Delsarte–Yudin bounds for 60 pure states on ℂP² with the Yukawa repulsion exp(−4r)/r

N = 60 pure states of a system with 3 levels act as classical particles. Unit vectors x and y have the distance r = √(1 − |⟨x,y⟩|²). The energy E sums exp(−4r)/r over all 1770 pairs, and E₀ is its minimum.

Bounds are rounded outwards (lower ones down, upper ones up). Gaps come from the printed bounds, and shares of the gap are rounded so that they add up.

Write exp(−4r)/r as f(t), with t = |⟨x,y⟩|². The zonal polynomials of ℂP² are P₁ = (3t − 1)/2, P₂ = (10t² − 8t + 1)/3, P₃ = (35t³ − 45t² + 15t − 1)/4, P₄ = (126t⁴ − 224t³ + 126t² − 24t + 1)/5, P₅ = (462t⁵ − 1050t⁴ + 840t³ − 280t² + 35t − 1)/6, … By the addition theorem, each structure factor S_k = 1 + (1/30) Σ_pairs P_k(t) is a sum of squares. For h = Σ c_k P_k,
E = 1800 c₀ − 30 h(1) + Σ_pairs (f − h) + 30 Σ_(k≥1) c_k S_k,
so E₀ ≥ 1800 c₀ − 30 h(1) if h ≤ f and c₁, c₂, … ≥ 0.

Where should h touch f? The uniform moments are ⟨t^j⟩ = 1/3, 1/6, 1/10, 1/15, 1/21, … If S₁ to S_m vanished, a particle's 59 partners would have Σ t^j = 60⟨t^j⟩ − 1 = 19, 9, 5, 3, 13/7, … up to j = m. Rule m, the Gauss or Radau quadrature for these sums, puts w partners at each root t of a polynomial. As f's derivatives are nonnegative, its Hermite interpolant there is an h ≤ f. Each has c_k ≥ 0, and proves E₀ ≥ 30 Σ w f. The last column is the rule's own 1 + Σ w P_(m+1)(t), which no real configuration can make negative. All entries are calculated from the unrounded t and w.
m | polynomial | t (w) | f(t) | lower bound | S_(m+1)
1 | 59t − 19 | 0.322 (59) | 0.04508 | 79.7 | −9.6
2 | t(19t − 9) | 0 (18.89), 9/19 (40.11) | 0.01832, 0.07570 | 101.4 | −6.4
3 | 85t² − 62t + 7 | 0.140 (35.09), 0.590 (23.91) | 0.02638, 0.1205 | 114.17 | −2.4
4 | t(7t² − 6t + 1) | 0 (8), 0.227 (32.57), 0.631 (18.43) | 0.01832, 0.03373, 0.1447 | 117.34 | 0
The rule for m = 5 is the same. Rule 4 has S₆ = 5.0, S₇ = −1.3, S₈ = 0.66, S₉ = 0.97, S₁₀ = 1.6.

For an explicit h of degree 4, round the nodes to 0, 0.25, 0.25, 0.65, 0.65 (doubled where h is tangent). Calculated unrounded and shown to 5 decimals, f's divided differences are
order 0: 0.01832, 0.03614, 0.03614, 0.15858, 0.15858
order 1: 0.07131, 0.10757, 0.30608, 0.76262
order 2: 0.14502, 0.49629, 1.14135
order 3: 0.54042, 1.61265
order 4: 1.64958
h = 0.01832 + 0.07131t + 0.14502t(t − 0.25) + 0.54042t(t − 0.25)² + 1.64958t(t − 0.25)²(t − 0.65)
= 0.01832 + 0.00182t + 0.51402t² − 1.3566t³ + 1.64958t⁴
= 0.0789 + 0.23545 P₁ + 0.26721 P₂ + 0.18011 P₃ + 0.06546 P₄.
Here f − h = t(t − 0.25)²(t − 0.65)² f⁽⁵⁾(ξ)/120 ≥ 0, h(1) = 0.8271 and E₀ ≥ 117.2.

Rule 4 violates S₇ ≥ 0. Linear programs go further, with h ≤ f proved in interval arithmetic.
degree | k > 4 held at S_k ≈ 0 | nearest shells t (w) with w ≥ 0.01, uncertified | lower bound | next S_k ≤ −0.002 (k ≤ 18) | seconds
7 | 7 | 0.019 (10.09), 0.24 (30.92), 0.634 (17.99) | 117.491 | S₈ = −0.53 | 0.05
8 | 7, 8 | 0.09 (7.48), 0.253 (27.95), 0.635 (17.72) | 117.560 | – | 0.07

The best of 1000 numerical descents has, numerically, 60 inequivalent sites, with t from 9×10⁻⁵ to 0.711. Its verified energy gives 117.560 ≤ E₀ ≤ 118.353. Random positions average 168.57, so the correlation energy (the amount that the upper bound saves) is 50.22. Relative to the correlation energy, the gap is 77% at degree 1, 34% at 2, 8.3% at 3, 2.0% at 4, 1.7% at 7 and 1.6% at 8.

Of the remaining gap of 0.793, Σ (f − h) supplies 60.8% (all shares are uncertified, and from unrounded values). Here the trial's pairs are assigned to the relaxed optimum's nearest shell in t:
r | partners, relaxed | partners, trial | share of gap
0.604 | 17.7 | 17.77 | 49.3%
0.864 | 27.9 | 24.93 | 10.3%
0.954 | 7.48 | 10.07 | 0.6%
1.000 | 5.85 | 6.23 | 0.6%
The S_k supply 39.2%. Forbidding P_k at degree 8 adds the last column to the relative gap. A 0 means zero within the solvers' tolerance.
k | c_k | relaxed S_k | trial S_k | share of gap | loss
1 | 0.228 | 0 | 0.00014 | 0.1% | 151%
2 | 0.252 | 0 | 0.00098 | 0.9% | 65%
3 | 0.161 | 0 | 0.0050 | 3.1% | 29%
4 | 0.0527 | 0 | 0.035 | 7.1% | 5.4%
5 | 0 | 0.34 | 0.90 | 0% | 0
6 | 0 | 4.0 | 2.8 | 0% | 0
7 | 0.00888 | 0 | 0.53 | 17.9% | 0.43%
8 | 0.00527 | 0 | 0.51 | 10.1% | 0.14%

No slack term can exceed the gap, so a ground state has every r ≥ 0.25 (by interval bounds on the last f − h; the trial's least is 0.538) and S₁ ≤ 0.793/(30c₁) ≤ 0.12.